Ternary alloy on the kagome lattice: how to share the energy among clusters

The infinite kagome lattice consists of the integer points (x, y) with x and y not both even, with metric R² = x² + xy + y². Each site holds an atom X, Y or Z. An X or Y has the energy −μ, and a pair of them has V, labelled by its symmetry class and species. Z has no energy.

class | R² | example | pairs per site
1 | 1 | (1,0) to (0,1) | 2
3 | 4 | (0,1) to (2,1), a site at its midpoint | 2

Bound the ground-state energy per site, E₀, for (V₁_XX, V₁_YY, V₁_XY, V₃_XX, V₃_YY, V₃_XY, μ_X, μ_Y) = (3, 3, 2, 1, 1, −1, 6, 9), (12, 11, 4, −4, 1, 5, 15, 13) and (5, 5, 4, 1, 1, −1, 5, 3).

With θ and P the fractions of sites and of ordered pairs that hold those species, the energy per site is E = 2V₁_XX P₁_XX + 2V₁_YY P₁_YY + 4V₁_XY P₁_XY + 2V₃_XX P₃_XX + 2V₃_YY P₃_YY + 4V₃_XY P₃_XY − μ_X θ_X − μ_Y θ_Y. If a cluster's energy ε averages to E over its symmetry images, then E₀ ≥ min ε. Equal shares divide each coefficient by the number of such terms in the cluster. Optimized shares, from a linear program, move weight between terms that are congruent under the lattice's symmetries. Consistent marginals also allow differences of congruent products that are not in H, which average to zero too. Every bound is checked exactly on all states. The clusters need not be nested, and a site's letter also stands for its value.

sites | cluster | terms in θ_X, θ_Y, P₁_XX, P₁_YY, P₁_XY, P₃_XX, P₃_YY, P₃_XY | states up to symmetry
4 | a (1,0), b (0,1), c (2,1), d (1,2) | 4, 4, 2, 2, 4, 2, 2, 4 | 27
5 | a (1,0), b (0,1), c (1,1), d (2,1), e (1,2) | 5, 5, 6, 6, 12, 2, 2, 4 | 81
7 | a (2,−1), b (1,0), c (3,0), d (0,1), e (1,1), f (2,1), g (1,2) | 7, 7, 8, 8, 16, 4, 4, 8 | 1134

The 4-site cluster can be checked by hand. The table below lists its states up to symmetry, with their sums of the terms in θ_X, θ_Y, P₁_XX, P₁_YY, P₁_XY, P₃_XX, P₃_YY, P₃_XY, and their energies.
For (3, 3, 2, 1, 1, −1, 6, 9), equal shares for (θ_X, θ_Y, P₁_XX, P₁_YY, P₁_XY, P₃_XX, P₃_YY, P₃_XY) are (−3/2, −9/4, 3, 3, 2, 1, 1, −1), which gives ε₁ ≥ −11/2.
For (12, 11, 4, −4, 1, 5, 15, 13), equal shares are (−15/4, −13/4, 12, 11, 4, −4, 1, 5), which gives ε₂ ≥ −23/2.
For (5, 5, 4, 1, 1, −1, 5, 3), equal shares are (−5/4, −3/4, 5, 5, 4, 1, 1, −1), which gives ε₃ ≥ −3.

abcd | sums of its terms | 4ε₁ | 4ε₂ | 4ε₃
ZZZZ | 0, 0, 0, 0, 0, 0, 0, 0 | 0 | 0 | 0
ZZZX | 1, 0, 0, 0, 0, 0, 0, 0 | −6 | −15 | −5
ZZZY | 0, 1, 0, 0, 0, 0, 0, 0 | −9 | −13 | −3
ZZXX | 2, 0, 1, 0, 0, 0, 0, 0 | 0 | 18 | 10
ZZXY | 1, 1, 0, 0, 1, 0, 0, 0 | −7 | −12 | 8
ZZYY | 0, 2, 0, 1, 0, 0, 0, 0 | −6 | 18 | 14
ZXZX | 2, 0, 0, 0, 0, 0, 0, 0 | −12 | −30 | −10
ZXZY | 1, 1, 0, 0, 0, 0, 0, 0 | −15 | −28 | −8
ZXXZ | 2, 0, 0, 0, 0, 1, 0, 0 | −8 | −46 | −6
ZXXX | 3, 0, 1, 0, 0, 1, 0, 0 | −2 | −13 | 9
ZXXY | 2, 1, 0, 0, 1, 1, 0, 0 | −9 | −43 | 7
ZXYZ | 1, 1, 0, 0, 0, 0, 0, 1 | −19 | −8 | −12
ZXYX | 2, 1, 0, 0, 1, 0, 0, 1 | −17 | −7 | −1
ZXYY | 1, 2, 0, 1, 0, 0, 0, 1 | −16 | 23 | 5
ZYZY | 0, 2, 0, 0, 0, 0, 0, 0 | −18 | −26 | −6
ZYXX | 2, 1, 1, 0, 0, 0, 0, 1 | −13 | 25 | 3
ZYXY | 1, 2, 0, 0, 1, 0, 0, 1 | −20 | −5 | 1
ZYYZ | 0, 2, 0, 0, 0, 0, 1, 0 | −14 | −22 | −2
ZYYX | 1, 2, 0, 0, 1, 0, 1, 0 | −12 | −21 | 9
ZYYY | 0, 3, 0, 1, 0, 0, 1, 0 | −11 | 9 | 15
XXXX | 4, 0, 2, 0, 0, 2, 0, 0 | 8 | 4 | 28
XXXY | 3, 1, 1, 0, 1, 1, 0, 1 | −7 | 10 | 18
XXYY | 2, 2, 1, 1, 0, 0, 0, 2 | −14 | 76 | 16
XYXY | 2, 2, 0, 0, 2, 0, 0, 2 | −22 | 16 | 8
XYYX | 2, 2, 0, 0, 2, 1, 1, 0 | −6 | −36 | 24
XYYY | 1, 3, 0, 1, 1, 0, 1, 1 | −13 | 30 | 22
YYYY | 0, 4, 0, 2, 0, 0, 2, 0 | −4 | 44 | 36

For (3, 3, 2, 1, 1, −1, 6, 9), take species Y at (1,0), (3,0), (0,1), (0,3); species X at (2,1), (1,2), (3,2), (2,3); otherwise species Z, with periods (4,0), (0,4) (12-site 2×2 cell). Its moments (θ_X, θ_Y, P₁_XX, P₁_YY, P₁_XY, P₃_XX, P₃_YY, P₃_XY) are (1/3, 1/3, 1/12, 1/12, 1/12, 0, 0, 1/3), so E₀ ≤ −14/3. The table gives a lowest state of each cluster under equal shares, and its lower bounds. Gaps, in brackets, are relative to the ordering energy (a uniformly random configuration’s energy minus this one’s), −25/9 + 14/3 = 17/9. Consistent marginals gain nothing over optimized shares on these clusters. An entry “same” repeats the bound to its left.

sites | lowest state | equal | optimized
4 | XYXY | −11/2 (44%) | same
5 | XYZXY | −20/3 (106%) | −14/3
7 | YYYXZYX | −89/14 (89%) | −14/3

So E₀ = −14/3. On 5 sites equal shares pick XYZXY, which, averaged over the cluster's symmetries, gives ⟨aˣcʸ⟩ = 0 but ⟨aʸbˣ⟩ = 1/2 (aˣ is 1 if a holds X, and otherwise 0), although these are congruent.

For (12, 11, 4, −4, 1, 5, 15, 13), take species Y where 2x + y ≡ 1 mod 4; species X for 0, 2; otherwise species Z (6-site cell). Its moments are (1/3, 1/3, 0, 0, 1/6, 1/3, 1/6, 0), so E₀ ≤ −9. Gaps, in brackets, are relative to the ordering energy, −8/9 + 9 = 73/9. Consistent marginals gain nothing over optimized shares on these clusters.

sites | lowest state | equal | optimized
4 | ZXXZ | −23/2 (31%) | same
5 | XXZXX | −12 (37%) | −9
7 | XZXXZZX | −88/7 (44%) | −9

So E₀ = −9. On 5 sites equal shares pick XXZXX, which gives ⟨cˣ⟩ = 0 but ⟨aˣ⟩ = 1.

For (5, 5, 4, 1, 1, −1, 5, 3), take species Y where y ≡ 0 mod 4; species X for 2; otherwise species Z (6-site cell). Its moments are (1/6, 1/6, 0, 0, 0, 0, 0, 1/6), so E₀ ≤ −2. Gaps, in brackets, are relative to the ordering energy, 4/3 + 2 = 10/3. Consistent marginals gain nothing over optimized shares on these clusters.

sites | lowest state | equal | optimized
4 | ZXYZ | −3 (30%) | same
5 | ZXZYZ | −13/5 (18%) | −2
7 | XZXYZZY | −23/7 (39%) | −2

So E₀ = −2. On 5 sites equal shares pick ZXZYZ, which gives ⟨cʸ⟩ = 0 but ⟨aʸ⟩ = 1/4.

The linear programs for the two largest clusters took 0.07 s on 5 sites and 0.5 s on 7 sites.